NH₂⁸⁺ as a scalene triangle: a lower bound from the local energy, built term by term

An electron moves around these fixed nuclei, with positions (x, y, z) in bohr:
  1: charge 7 at (0, 0, 0)
  2: charge 1 at (−0.12, −0.3, 0)
  3: charge 1 at (0.26, −0.24, 0)
E is the ground-state energy. In atomic units, without the constant repulsion between the nuclei, H = −∇²/2 + V, where V is the sum over the nuclei of −(charge)/(distance from the nucleus). Write Δ for ∇².
A variational calculation with many Gaussians gives E ≈ −30.369 (computed). The task is to prove a lower bound without a basis set.

Terms that are alike share a coefficient, and are written as sums:
  Σ is over all the nuclei
  Σ_A is over nucleus 1
  Σ_B is over nucleus 2
  Σ_C is over nucleus 3
  Σ_K is over the pair (1, 2), 0.32 apart
  Σ_L is over the pair (1, 3), 0.35 apart
  Σ_M is over the pair (2, 3), 0.38 apart
  Σ_T is over the triple (1, 2, 3)
Inside a sum, a, b and d are the electron's distances from the first, second and third nucleus. So |∇a| = 1 and Δa = 2/a, and c = ∇a·∇b is the cosine of the angle between the directions to the two nuclei. Also r² = x² + y² + z².

The local energy of φ = exp(−S) is
  W = Hφ/φ = V + ΔS/2 − |∇S|²/2.
For any state ψ, integration by parts gives ⟨ψ|H − W|ψ⟩ = ∫|∇ψ − ψ∇φ/φ|²/2 ≥ 0, so E ≥ inf W (Barta's inequality). Here S must be finite inside the region. It may have cusps, but no kink across a surface, which would add a delta function to W. W is concave in the coefficients of S, so optimizing them is a convex problem with one constraint for each configuration, and only a few constraints are active. Adding a multiple of f to S changes W at the rate Δf/2 − ∇S·∇f. It can raise the best bound by at most its coefficient times the sum of these rates, weighted by the active constraints' Lagrange multipliers. Limits are for ε → 0⁺. Where W diverges, the constraint is that its leading coefficient is not negative, and the rates are those of that coefficient. The rates use the printed coefficients. Multipliers and optimized values are only computed. The multipliers add up to 1, apart from those where W diverges, and negligible ones are left out. “Proved” means that W ≥ the bound was verified for all configurations by interval arithmetic on boxes, with 1/r as a coordinate far away, and with each pole bounded through its coefficient. Proved bounds are rounded down, and the gaps and their percentages come from the bounds and E as printed.

Start with S = α Σ_A(a) + β Σ_B(a) + γ Σ_C(a), a product of orbitals on all the nuclei. W's poles at the nuclei must not be negative, so α ≥ 7, β ≥ 1 and γ ≥ 1. But far away all the ∇a are parallel, so |∇S|² tends to at least 81, and the best bound is only −81/2. S needs each cusp only near its own nucleus.

Each new term comes from a scan of simple ones, with additive constants sized from the variational calculation. Every candidate in turn is added, with all the coefficients roughly optimized, and one is picked by how close its bound comes to the computed E, with a penalty for a long formula. The other candidates shown are sampled afterwards, favouring those that gain, but leaving out any that beat it or nearly tie. Pairs of the candidates shown are tried too, though some may be skipped. A pair is kept only if it looks clearly better than those tried that include the term picked and have no tiny coefficient. The search also tries dropping a term that it added earlier. These tries are reported only when they are adopted.

Round 1. About 310 candidates are tried for a term δf, including these:
  f = ln(Σ_A(exp(−8a)) + 0.5 Σ_B(exp(−8a)) + Σ_C(exp(−8a))).
  f = Σ_L(1/(0.1 + ab)), Δf = Σ_L(−2a/(b(0.1 + ab)²) − 2b/(a(0.1 + ab)²) − 2c/(0.1 + ab)² + 2a²/(0.1 + ab)³ + 2b²/(0.1 + ab)³ + 4abc/(0.1 + ab)³).
  f = ln(Σ_A(exp(−6a)) + Σ_B(exp(−6a)) + 0.7 Σ_C(exp(−6a))).
  f = Σ_C(1/(0.01 + a²)), Δf = Σ_C(8a²/(0.01 + a²)³ − 6/(0.01 + a²)²).
  f = y/(0.03 + r²)², Δf = 24r²y/(0.03 + r²)⁴ − 20y/(0.03 + r²)³.
  f = ln(10 Σ_A(exp(−4a)) + Σ_B(exp(−4a)) + Σ_C(exp(−4a))).
With all the coefficients optimized again:
  f | best δ | bound
  ln(Σ_A(exp(−8a)) + 0.5 Σ_B(exp(−8a)) + Σ_C(exp(−8a))) | −0.18 | −31.3
  Σ_L(1/(0.1 + ab)) | −0.041 | −36.9
  ln(Σ_A(exp(−6a)) + Σ_B(exp(−6a)) + 0.7 Σ_C(exp(−6a))) | −0.23 | −31.3
  Σ_C(1/(0.01 + a²)) | no gain (meaning under about 1% of what is left to gain)
  y/(0.03 + r²)² | no gain
  ln(10 Σ_A(exp(−4a)) + Σ_B(exp(−4a)) + Σ_C(exp(−4a))) | −0.94 | −30.8
Keep ln(10 Σ_A(exp(−4a)) + Σ_B(exp(−4a)) + Σ_C(exp(−4a))), so that S = α Σ_A(a) + β Σ_B(a) + γ Σ_C(a) + δ ln(10 Σ_A(exp(−4a)) + Σ_B(exp(−4a)) + Σ_C(exp(−4a))).
With δ = −0.96, γ = 0.09, β = 0.1 and α = 3.41, E ≥ −30.79 is proved, which leaves a gap of 0.42 to the computed E.
At the optimum, the active constraints are:
  (1) (0.03, −0.17, 0.16), 0.24 from nucleus 1: multiplier 0.62
  (2) (−0.012, 0.087, 0), 0.088 from nucleus 1: multiplier 0.38

Round 2. About 300 candidates are tried for a term ηf, including these:
  f = Σ_M(ln(a² + b²)), Δf = Σ_M(12/(a² + b²) − 4a²/(a² + b²)² − 4b²/(a² + b²)² − 8abc/(a² + b²)²).
  f = ln(Σ_A(exp(−4a)) + Σ_B(exp(−4a)) + 0.03 Σ_C(exp(−4a))).
  f = Σ_K(ln(a + b)), Δf = Σ_K(2/(a(a + b)) + 2/(b(a + b)) − 2(1 + c)/(a + b)²).
  f = ln(Σ_A(exp(−8a)) + 0.7 Σ_B(exp(−8a)) + Σ_C(exp(−8a))).
  f = Σ_L((a − b)⁴), Δf = Σ_L(8(a − b)³/a − 8(a − b)³/b + 24(1 − c)(a − b)²).
  f = Σ_C(ln(0.2 + a)), Δf = Σ_C(2/(a(0.2 + a)) − 1/(0.2 + a)²).
With all the coefficients optimized again:
  f | rates at (1), (2) | weighted sum | best η | bound
  Σ_M(ln(a² + b²)) | 18, −23 | 2.4 | 0.0086 | −30.76
  ln(Σ_A(exp(−4a)) + Σ_B(exp(−4a)) + 0.03 Σ_C(exp(−4a))) | 3.6, −8.2 | −0.88 | −0.037 | −30.75
  Σ_K(ln(a + b)) | −4.5, −8.6 | −6.1 | −0.032 | −30.59
  ln(Σ_A(exp(−8a)) + 0.7 Σ_B(exp(−8a)) + Σ_C(exp(−8a))) | 16.6, −24.0 | 1.2 | 0.033 | −30.74
  Σ_L((a − b)⁴) | 0.034, −1.0 | −0.36 | −0.12 | −30.75
  Σ_C(ln(0.2 + a)) | 2.9, −7.6 | −1.1 | −0.049 | −30.73
Keep Σ_K(ln(a + b)), so that S = α Σ_A(a) + β Σ_B(a) + γ Σ_C(a) + δ ln(10 Σ_A(exp(−4a)) + Σ_B(exp(−4a)) + Σ_C(exp(−4a))) + η Σ_K(ln(a + b)).
With η = −0.031, δ = −0.92, γ = 0.09, β = 0.181 and α = 3.61, E ≥ −30.6 is proved, which leaves a gap of 0.23.
At the optimum, the active constraints are:
  (1) (0.019, 0.105, 0), 0.11 from nucleus 1: multiplier 0.43
  (2) (−0.05, −0.16, 0), 0.16 from nucleus 2: multiplier 0.25
  (3) (0.19, 0.08, 0), 0.21 from nucleus 1: multiplier 0.25
  (4) (0.06, −0.21, 0.16), 0.26 from nuclei 2 and 3: multiplier 0.07

Round 3. About 300 candidates are tried for a term ζf, including these:
  f = Σ_T(ln(a² + b² + d²)).
  f = ln(Σ(exp(−4a))), for which, with m for the sum, ∇m = Σ((−4 exp(−4a))∇a), Δm = Σ((16 − 8/a) exp(−4a)) and Δf = Δm/m − |∇m|²/m².
  f = Σ_L(ln(0.1 + (a − b)²)), Δf = Σ_L(4(a − b)/(a(0.1 + (a − b)²)) − 4(a − b)/(b(0.1 + (a − b)²)) + 4(1 − c)/(0.1 + (a − b)²) + 8(a − b)²(c − 1)/(0.1 + (a − b)²)²).
  f = Σ_L(ln(a + b)), Δf = Σ_L(2/(a(a + b)) + 2/(b(a + b)) − 2(1 + c)/(a + b)²).
  f = Σ_K(1/(a + b)), Δf = Σ_K(−2/(a(a + b)²) − 2/(b(a + b)²) + 4(1 + c)/(a + b)³).
  f = Σ_L((a − b)⁴).
  f = y/(0.03 + r²), Δf = 8r²y/(0.03 + r²)³ − 10y/(0.03 + r²)².
With all the coefficients optimized again:
  f | rates at (1), (2), (3), (4) | weighted sum | best ζ | bound
  Σ_T(ln(a² + b² + d²)) | −19.4, 47.6, −14.3, 6.90 | 0.47 | no gain
  ln(Σ(exp(−4a))) | 1.32, −14.3, 8.77, 2.52 | −0.64 | −0.019 | −30.587
  Σ_L(ln(0.1 + (a − b)²)) | −15, 17, 18, 16 | 3.4 | 0.0029 | −30.588
  Σ_L(ln(a + b)) | −7.9, 0.27, −6.0, −4.4 | −5.1 | −0.029 | −30.517
  Σ_K(1/(a + b)) | 36.4, −116, 25.3, 21.4 | −5.5 | −0.0073 | −30.570
  Σ_L((a − b)⁴) | −0.256, 0.307, 0.171, 0.00173 | 0.0095 | no gain
  y/(0.03 + r²) | −320, 150, −39, 18 | −110 | −0.0011 | −30.538
Keep Σ_L(ln(a + b)), so that S = α Σ_A(a) + β Σ_B(a) + γ Σ_C(a) + δ ln(10 Σ_A(exp(−4a)) + Σ_B(exp(−4a)) + Σ_C(exp(−4a))) + η Σ_K(ln(a + b)) + ζ Σ_L(ln(a + b)).
With ζ = −0.03, η = −0.02, δ = −0.96, γ = 0.15, β = 0.15 and α = 3.496, E ≥ −30.521 is proved, which leaves a gap of 0.15.
At the optimum, the active constraints are:
  (1) (0.02, −0.15, 0.22), 0.27 from nucleus 1: multiplier 0.949
  (2) (0, 0.13, 0), 0.13 from nucleus 1: multiplier 0.05
  (3) (0.11, −0.09, 0), 0.14 from nucleus 1: multiplier 0.001
  (4) (ε, 0, 0), on nucleus 1: εW → α − 3.8δ + 3.09η + 2.83ζ − 7 (to three digits), multiplier 3.1

Round 4. About 290 candidates are tried for a term κf, including these:
  f = Σ_K(1/(0.01 + ab)), Δf = Σ_K(−2a/(b(0.01 + ab)²) − 2b/(a(0.01 + ab)²) − 2c/(0.01 + ab)² + 2a²/(0.01 + ab)³ + 2b²/(0.01 + ab)³ + 4abc/(0.01 + ab)³).
  f = Σ_L(ab/(a + b)), Δf = Σ_L(2a/(b(a + b)) + 2b/(a(a + b)) + 2c/(a + b) − 2a(2 + c)/(a + b)² − 2b(2 + c)/(a + b)² + 4ab(1 + c)/(a + b)³).
  f = y/(0.03 + r²)².
  f = Σ_L(a/(a + b)), Δf = Σ_L(2/(a(a + b)) − 2(2 + c)/(a + b)² − 2a/(b(a + b)²) + 4a(1 + c)/(a + b)³).
  f = ln(Σ_A(exp(−15a)) + 0.5 Σ_B(exp(−15a)) + Σ_C(exp(−15a))).
  f = ln(Σ_A(exp(−15a)) + 5 Σ_B(exp(−15a)) + Σ_C(exp(−15a))).
  f = x²y²/(0.1 + r²)³, Δf = 2x²/(0.1 + r²)³ + 2y²/(0.1 + r²)³ − 66x²y²/(0.1 + r²)⁴ + 48r²x²y²/(0.1 + r²)⁵.
With all the coefficients optimized again:
  f | rates at (1), (2), (3), (4) | weighted sum | best κ | bound
  Σ_K(1/(0.01 + ab)) | 360, 940, 610, −3200 | −9500 | −0.000013 | −30.471
  Σ_L(ab/(a + b)) | −1.5, −0.66, −0.83, 1.0 | 1.6 | 0.020 | −30.488
  y/(0.03 + r²)² | −510, −5700, 2600, 0 | −770 | −0.000027 | −30.502
  Σ_L(a/(a + b)) | −3.6, −1.1, −12, 2.8 | 5.2 | 0.0047 | −30.494
  ln(Σ_A(exp(−15a)) + 0.5 Σ_B(exp(−15a)) + Σ_C(exp(−15a))) | 69, −2.9, 38, −15 | 19 | 0.0035 | −30.465
  ln(Σ_A(exp(−15a)) + 5 Σ_B(exp(−15a)) + Σ_C(exp(−15a))) | 41.0, 0.224, 42.4, −14.4 | −5.7 | −0.0010 | −30.513
  x²y²/(0.1 + r²)³ | 4.3, 11, −9.6, 0 | 4.6 | 0.0023 | −30.511
Keep ln(Σ_A(exp(−15a)) + 0.5 Σ_B(exp(−15a)) + Σ_C(exp(−15a))), so that S = α Σ_A(a) + β Σ_B(a) + γ Σ_C(a) + δ ln(10 Σ_A(exp(−4a)) + Σ_B(exp(−4a)) + Σ_C(exp(−4a))) + η Σ_K(ln(a + b)) + ζ Σ_L(ln(a + b)) + κ ln(Σ_A(exp(−15a)) + 0.5 Σ_B(exp(−15a)) + Σ_C(exp(−15a))).
With κ = 0.0035, ζ = −0.027, η = −0.026, δ = −1.01, γ = 0.134, β = 0.153 and α = 3.368, E ≥ −30.468 is proved, which leaves a gap of 0.099.
At the optimum, the active constraints are:
  (1) (0, −0.06, 0.22), 0.23 from nucleus 1: multiplier 0.78
  (2) (0.14, −0.21, 0.19), 0.23 from nucleus 3: multiplier 0.11
  (3) (−0.07, −0.26, 0.19), 0.20 from nucleus 2: multiplier 0.06
  (4) (0.13, −0.18, 0), 0.14 from nucleus 3: multiplier 0.03
  (5) (−0.06, −0.22, 0), 0.10 from nucleus 2: multiplier 0.02
  (6) (ε, 0, 0), on nucleus 1: εW → α − 3.8δ + 3.09η + 2.83ζ − 14.9κ − 7 (to three digits), multiplier 2.8

Round 5. About 290 candidates are tried for a term νf, including these:
  f = Σ_C(a²/(0.5 + a)), Δf = Σ_C(6/(0.5 + a) − 6a/(0.5 + a)² + 2a²/(0.5 + a)³).
  f = Σ_M(ln(0.1 + (a − b)²)), Δf = Σ_M(4(a − b)/(a(0.1 + (a − b)²)) − 4(a − b)/(b(0.1 + (a − b)²)) + 4(1 − c)/(0.1 + (a − b)²) + 8(a − b)²(c − 1)/(0.1 + (a − b)²)²).
  f = Σ_L(1/(a + b)), Δf = Σ_L(−2/(a(a + b)²) − 2/(b(a + b)²) + 4(1 + c)/(a + b)³).
  f = Σ_K(1/(a + b)).
With all the coefficients optimized again:
  f | rates at (1), (2), (3), (4), (5), (6) | weighted sum | best ν | bound
  Σ_C(a²/(0.5 + a)) | −0.16, 2.1, −0.46, 5.9, 1.6, 0 | 0.29 | 0.030 | −30.459
  Σ_M(ln(0.1 + (a − b)²)) | 10, 6.1, −3.3, −3.6, −34, 0 | 7.5 | 0.0016 | −30.456
  Σ_L(1/(a + b)) | 22, 18, 18, −75, 14, −8.0 | −4.2 | −0.0085 | −30.438
  Σ_K(1/(a + b)) | 25, 22, 24, 16, −130, −9.6 | −5.6 | −0.0075 | −30.432
Keep Σ_K(1/(a + b)), so that S = α Σ_A(a) + β Σ_B(a) + γ Σ_C(a) + δ ln(10 Σ_A(exp(−4a)) + Σ_B(exp(−4a)) + Σ_C(exp(−4a))) + η Σ_K(ln(a + b)) + ζ Σ_L(ln(a + b)) + κ ln(Σ_A(exp(−15a)) + 0.5 Σ_B(exp(−15a)) + Σ_C(exp(−15a))) + ν Σ_K(1/(a + b)).
With ν = −0.008, κ = 0.003, ζ = −0.027, η = −0.06, δ = −0.998, γ = 0.1395, β = 0.1904 and α = 3.436, E ≥ −30.434 is proved, which leaves a gap of 0.065.
At the optimum, the active constraints are:
  (1) (0.12, 0.18, 0), 0.22 from nucleus 1: multiplier 0.4
  (2) (−0.03, −0.08, 0.17), 0.19 from nucleus 1: multiplier 0.27
  (3) (−0.057, −0.236, 0.127), 0.16 from nucleus 2: multiplier 0.2
  (4) (0.05, −0.09, 0), 0.10 from nucleus 1: multiplier 0.1
  (5) (0.005, 0.011, 0), 0.012 from nucleus 1: multiplier 0.03

Round 6. About 290 candidates are tried for a term τf, including these:
  f = Σ_K((a − b)⁴), Δf = Σ_K(8(a − b)³/a − 8(a − b)³/b + 24(1 − c)(a − b)²).
  f = Σ_C(ln(0.5 + a)), Δf = Σ_C(2/(a(0.5 + a)) − 1/(0.5 + a)²).
  f = Σ_L(1/(a + b)).
  f = ln(Σ_A(exp(−8a)) + Σ_B(exp(−8a)) + 0.03 Σ_C(exp(−8a))).
  f = ln(Σ_A(exp(−6a)) + 30 Σ_B(exp(−6a)) + Σ_C(exp(−6a))).
  f = Σ_T(ln(a² + b² + d²)).
  f = Σ_L(ab/(a + b)).
With all the coefficients optimized again:
  f | rates at (1), (2), (3), (4), (5) | weighted sum | best τ | bound
  Σ_K((a − b)⁴) | −0.35, 0.12, 0.12, 0.51, −11 | −0.36 | −0.054 | −30.426
  Σ_C(ln(0.5 + a)) | −3.2, −0.76, −0.33, 12, −0.50 | −0.37 | −0.016 | −30.430
  Σ_L(1/(a + b)) | 23, 21, 19, −96, −500 | −5.9 | −0.0054 | −30.422
  ln(Σ_A(exp(−8a)) + Σ_B(exp(−8a)) + 0.03 Σ_C(exp(−8a))) | 24, 16, −16, −16, −560 | −7.7 | −0.00067 | −30.429
  ln(Σ_A(exp(−6a)) + 30 Σ_B(exp(−6a)) + Σ_C(exp(−6a))) | 30, −8.1, −35, −31, −62 | −2.1 | −0.0037 | −30.428
  Σ_T(ln(a² + b² + d²)) | −20.5, 1.20, 4.84, 73.2, −3.26 | 0.31 | no gain
  Σ_L(ab/(a + b)) | −2.0, −1.5, −1.4, −0.22, 68 | 0.53 | no gain
Keep Σ_L(1/(a + b)), so that S = α Σ_A(a) + β Σ_B(a) + γ Σ_C(a) + δ ln(10 Σ_A(exp(−4a)) + Σ_B(exp(−4a)) + Σ_C(exp(−4a))) + η Σ_K(ln(a + b)) + ζ Σ_L(ln(a + b)) + κ ln(Σ_A(exp(−15a)) + 0.5 Σ_B(exp(−15a)) + Σ_C(exp(−15a))) + ν Σ_K(1/(a + b)) + τ Σ_L(1/(a + b)).
With τ = −0.005, ν = −0.006, κ = 0.003, ζ = −0.048, η = −0.052, δ = −0.993, γ = 0.16, β = 0.184 and α = 3.4692, E ≥ −30.424 is proved, which leaves a gap of 0.055.

In all, S = 3.4692 Σ_A(a) + 0.184 Σ_B(a) + 0.16 Σ_C(a) − 0.993 ln(10 Σ_A(exp(−4a)) + Σ_B(exp(−4a)) + Σ_C(exp(−4a))) − 0.052 Σ_K(ln(a + b)) − 0.048 Σ_L(ln(a + b)) + 0.003 ln(Σ_A(exp(−15a)) + 0.5 Σ_B(exp(−15a)) + Σ_C(exp(−15a))) − 0.006 Σ_K(1/(a + b)) − 0.005 Σ_L(1/(a + b))
gives E ≥ −30.424. The gap is 0.18% of the binding energy, −E.